Is there a gap in a qutrit chain with the moves 01 ↔ 22, 02 ↔ 20 and 12 ↔ 21?

Each site of an infinite chain has the states |0⟩, |1⟩, |2⟩, and H = Σhᵢ, where hᵢ acts on 2 consecutive sites as 2P₁ + P₂ + P₃ + (1/2)P₄, with orthogonal projectors on
P₁: 3|01⟩ − |22⟩
P₂: |02⟩ − 3|20⟩
P₃: |12⟩ − 2|21⟩
P₄: the span of |10⟩, |11⟩
Bound Δ, the infimum of the positive spectrum over all finite defects and domain walls between zero-energy states.

All bounds are rounded outwards (lower ones down, upper ones up). The percentage width comes from the printed bounds, as does the percentage after “at least”, which is rounded down.

The moves conserve the count 2N(1) + N(2). Up to period 3, the repeating pattern on which no term acts is 0.

Upper bounds. H maps a finite defect in such patterns only to other shapes and positions of it, and any positive level among these is at least Δ (z is the Bloch phase per step, tried at ±1). A search of hundreds of defects for low levels gave this example:
- …000 2 000… only hops, in steps of 1. On it 10H = 10 − 3z − 3z⁻¹. At z = 1 this is 2/5.

On 3 sites, h₁+h₂ splits the strings on which it acts into connected classes:
001 010 022 202 220: [[18,0,−6,0,0], [0,23,0,0,−6], [−6,0,3,−3,0], [0,0,−3,10,−3], [0,−6,0,−3,11]]/10, characteristic polynomial 5000x⁵ − 32500x⁴ + 74050x³ − 68975x² + 21813x − 9, eigenvalues 0.000413, 0.678, 1.24, 2.02, …
002 020 200: [[1,−3,0], [−3,10,−3], [0,−3,9]]/10, eigenvalues 0, 7/10, 13/10
011 101 122 212 221: [[23,0,0,0,−6], [0,23,−6,0,0], [0,−6,4,−4,0], [0,0,−4,10,−4], [−6,0,0,−4,10]]/10, characteristic polynomial 2500x⁵ − 17500x⁴ + 42725x³ − 42000x² + 13911x − 416, eigenvalues 0.0331, 0.591, 1.34, 2.48, …
012 021 201 222: [[20,−4,0,−6], [−4,9,−3,0], [0,−3,27,−6], [−6,0,−6,4]]/10, characteristic polynomial 50x⁴ − 300x³ + 545x² − 283x + 9, eigenvalues 0.0340, 0.815, 2.21, 2.94
100: 1/2
102 120 210: [[6,−3,0], [−3,11,−4], [0,−4,13]]/10, characteristic polynomial 200x³ − 600x² + 524x − 129, eigenvalues 0.420, 0.933, 1.65
110 (and 1 more with this spectrum): 1
112 121 211: [[7,−4,0], [−4,10,−4], [0,−4,13]]/10, characteristic polynomial (x − 1)(100x² − 200x + 59), eigenvalues (10 − √41)/10, 1, (10 + √41)/10

A short certificate, checked exactly, is M = 0.4{h₁,h₂} + 0.5{h₂,h₃} + 0.1{h₃,h₄} + {h₁,h₃} + {h₁,h₄} + ΣᵢΣ_P aᵢ(P) g(P) Pᵢ ≥ 0, where h = Σg(P) P:
projector | g | a₁, a₂, a₃, a₄ | g − Σa
P₁ | 2 | 0, 0.4, 1, 0.47 | 0.13
P₂ | 1 | 0.05, 0.45, 0.35, 0.02 | 0.13
P₃ | 1 | −0.08, 0.55, 0.35, 0.05 | 0.13
P₄ | 1/2 | 0.01, 0.45, −0.15, 0.06 | 0.13
The anticommutators have total weight 1 at each distance up to 3, as in H², and farther terms commute and have products ≥ 0. So the translates of M add up to at most H² − 0.13H, and Δ ≥ 0.13.

Lower bounds. Let εₘ be the least nonzero level of m consecutive terms with open ends. Terms more than 1 apart commute, so their products are ≥ 0, and ‖h‖ ≤ 2. Squaring the block and adding its translates, as Knabe did, then gives Δ ≥ (mεₘ − 2)/(m − 1), which no length below makes positive. More flexibly, a semidefinite program makes Σᵢⱼhᵢhⱼ/(m − |i − j|) − γΣhᵢ/m + Y⊗1 − 1⊗Y ≥ 0 on the block, where Y acts on the excited states of m − 1 terms, within each class of strings that they connect. Over all translates Y cancels and only distant products are missing, so H² ≥ γH and Δ ≥ γ.
m | largest matrix | εₘ ≥ | in the class of | unknowns in Y | γ | seconds
2 | 5 | 0.000413 | 001 | 5 | fails (≈ −0.90) | 0.03
3 | 12 | 0.000414 | 0001 | 58 | 0.220 | 0.1
4 | 30 | 0.000413 | 00001 | 376 | 0.315 | 0.3
5 | 76 | 0.000413 | 000001 | 2631 | 0.399999 | 4
6 | 196 | 0.000413 | 0000001 | – | not run | 0.2

What mattered at m = 4. Each version of that inequality is limited by a worst block state (uncertified), whose products at distance 0, 1, … add up to about the best γ, in units of its energy. With Y = 0 it has ≈0, 1, 61, 38% of its energy on successive terms, whereas Y forces equal shares.
version | % of its energy in the leading parts of h | products by distance | γ
Y = 0 | P₂: 58, P₁: 32, P₃: 9, P₄: 1 | 1.312, −1.722, 0.035, 0.001 | none
no products beyond distance 1 | P₃: 51, P₂: 22, P₄: 17, P₁: 10 | 1.018, −0.850 | 0.167
full | P₂: 75, P₁: 19, P₄: 6, the rest: <1 | 1.165, −0.979, 0.065, 0.065 | 0.315

So 0.399999 ≤ Δ ≤ 2/5, a width of under 0.001% of the upper bound. The level ε₆ ≤ 0.000414, with ≈0, ≈0, ≈0, <1, 22, 78% of its energy on successive terms, lies at least 99% below Δ: the ends put it inside the bulk gap.